A spin-1 Coulomb problem with Weyl spin–orbit coupling, in a Zeeman field

In effective atomic units, H = ½p² + 0.2S·p − 0.05S_z − 1/r, with spin-1 matrices S. Enclose E, the second level with J_z = L_z + S_z = 1, in the 3D continuum.

Bounds are rounded outwards (lower ones down, upper ones up). Gaps and percentages come from the printed numbers.

Without the attraction, H₀ has the lowest band ½p² − √((0.2p_x)² + (0.2p_y)² + (0.2p_z − 0.05)²). At its minimum the spin lies along the field, and the energy is E₀ = −0.2²/2 − 0.05 = −0.07.

Giving 0.355p² to the attraction puts its second level in this sector, n = 2, at −0.125/0.71. Then the band of H₀ − 0.355p² starts at −0.2²/0.58 − 0.05 = −69/580. Together, E ≥ −0.2951.

To prove E ≥ ε, show that H − ε has at most one negative eigenvalue. For a share t of the kinetic energy, write H − ε = [t(p² + λ²)/2 − 1/r] + W. The bracket is diagonal in the Sturmians, which are Coulomb functions with the common exponent λ and ⟨1/r⟩ = 1, here times i^ℓ. Its entries are tλn − 1, with n = radial nodes + ℓ + 1, so only the first few are negative. If W ≥ 0, then W ≥ WP(PWP)⁻¹PW for any projector P (Aronszajn), and with P on a few Sturmians that leaves a finite matrix.

Now P takes all Sturmians with n ≤ N. The upper bound is Rayleigh–Ritz's in the same shells, with its own λ, and both are checked in interval arithmetic.
N | functions | λ | t | lower | upper | gap/binding | seconds, given λ
2 | 4 | 0.6 | 0.67 | −0.233 | −0.175 | 0.41 | 0.009
3 | 10 | 0.6 | 0.62 | −0.2143 | −0.2049 | 0.067 | 0.01
5 | 31 | 0.6 | 0.607 | −0.2104682 | −0.210446 | 1.6e-4 | 0.01
7 | 64 | 0.6 | 0.6 | −0.210461777 | −0.210461718 | 4.2e-7 | 0.01
The binding energy obeys 0.140461718 ≤ E₀ − E ≤ 0.140461777, and relative gaps use its lower end. The earlier lower bound falls short of the best upper one by 60% (shared kinetic energy).

Keeping only the lowest angular momenta, at N = 5 and the same λ, with t searched afresh:
max ℓ | its weight in ψ at N = 7 (uncertified) | lower | upper
0 | 0.0485 | −0.33 | −0.174
1 | 0.6894 | −0.232 | −0.2039
2 | 0.2396 | −0.2136 | −0.2074
3 | 0.0221 | −0.210520 | −0.210365

The best Ritz function's moments (uncertified) are ⟨1/r⟩ ≈ 0.262, ⟨r⟩ ≈ 4.98, ⟨S·p⟩ ≈ −0.361 and ⟨S_z⟩ ≈ 0.866.

Other levels, bounded the same way:
sector | level | lower | upper | level − E ≥ | ≤
J_z = 0 | 1 | −0.53962 | −0.53961 | −0.32916 | −0.32914
J_z = 2 | 1 | −0.21694 | −0.21693 | −0.00648 | −0.00646
J_z = −1 | 1 | −0.49132 | −0.49131 | −0.28086 | −0.28084
J_z = 1 | 1 | −0.58759 | −0.58758 | −0.37713 | −0.37711

Varying a factor on the coupling:
factor | E₀ | binding at least | at most
0.3 | −0.0518 | 0.12625 | 0.12626
0.7 | −0.0598 | 0.13228 | 0.13229
1 | −0.07 | 0.14046 | 0.14047
1.4 | −0.0892 | 0.15552 | 0.15553